Extinction rate of a population with infection and pair annihilation

Each site of an infinite chain is empty (0) or holds a particle (1). Strings of adjacent sites change as follows:
1 → 0 at rate 1
10 → 11 and 01 → 11 at rate 1.5 each
11 → 00 at rate 1.5
Bound the gap α above the empty state: the supremum of the rates at which the mean particle number decays exponentially from every finite start.

Bounds are rounded outwards (lower ones down, upper ones up). The percentage width comes from the printed bounds.

Let [w] count the occurrences of a pattern w, with * for any site, and let a prime denote the expected rate of change. Empty sites can be eliminated, as in [10] = [1] − [11]. Then
[1]′ = 2[1] − 6[11]
[11]′ = 3[1] − 6.5[11] + 3[1*1] − 6[111]
[1*1]′ = 3[11] − 2[1*1] − 6[111] + 3[1**1] − 3[1*11] − 3[11*1]
[111]′ = 3[11] + 3[1*1] − 12[111] + 1.5[1*11] + 1.5[11*1] − 6[1111]

Lower bounds. These equations need not close. It is enough to find a combination F, at least a multiple of the particle number, with F′ ≤ −γF in every finite configuration; then α ≥ γ.
- F = [1] has F′ = 2[1] − 6[11]. On the configurations 1, 11, 101, 111, 1001, 1011, 1101, 1111, −F′/F is −2.00, 1.00, −2.00, 2.00, −2.00, 0, 0, 2.50. In general −F′ + 2F = 6[11] ≥ 0, which does not show decay.
- F = 50[1] − 31[11] = 19[1] + 31[01] has F′ = 7[1] − 98.5[11] − 93[1*1] + 186[111]. On the configurations 1, 11, 101, 111, 1001, 1011, 1101, 1111, −F′/F is −0.14, 1.22, 0.79, 0.94, −0.14, 1.43, 1.43, 0.76. In general −F′ + 0.14F = 1.16[11] + 93[011] + 93[101] ≥ 0, which does not show decay.
- F = 30[1] − 26[11] − 3[1*1] + 12[111] = 13[1] + 5[01] + 3[001] + 9[010] has F′ = −18[1] + 16[11] − 36[1*1] + 30[111] − 9[1**1] + 27[1*11] + 27[11*1] − 72[1111]. On the configurations 1, 11, 101, 111, 1001, 1011, 1101, 1111, −F′/F is 0.60, 0.59, 1.26, 0.60, 0.75, 0.92, 0.92, 1.05. In general −F′ − 0.58F = 0.14[1] + 0.46[010] + 1.74[101] + 0.32[111] + 18[0101] + 9[1001] + 18[1010] + 27[1111] ≥ 0, so α ≥ 0.58.

Upper bounds. Ending the process once its particles span more than 3 sites only speeds the decay. The shapes 1, 11, 101, 111 then have the generator G = [[−4,3,0,0], [2,−6.5,0,3], [2,0,−8,3], [3,2,1,−9]]. The vector f = (40, 33, 25, 28) has −Gf = (61, 50.5, 36, 41) ≤ 1.54f, so α ≤ 1.54. Widths 2, 4, 6, 9, 12 with f optimized give 2.50, 1.17, 0.884, 0.772, 0.7459 (the last in 4 s).

An F with F′ ≥ −γF likewise gives α ≤ γ. Linear programs over the patterns up to each length, verified in integers, give:
length | α ≥ | α ≤ | seconds
1 | fails (≈ −2.0) | 4.00 | 0.2
2 | fails (≈ −0.13) | 2.01 | 0.2
3 | 0.598 | 1.37 | 0.2
4 | 0.695 | 1.03 | 0.2
5 | 0.727 | 0.880 | 0.3
6 | 0.734 | 0.815 | 0.4
8 | 0.7371 | 0.764 | 5

So 0.7371 ≤ α ≤ 0.7459, a width of 1.2% of the upper bound. Of the lengths tried, 3 is the first to prove exponential extinction.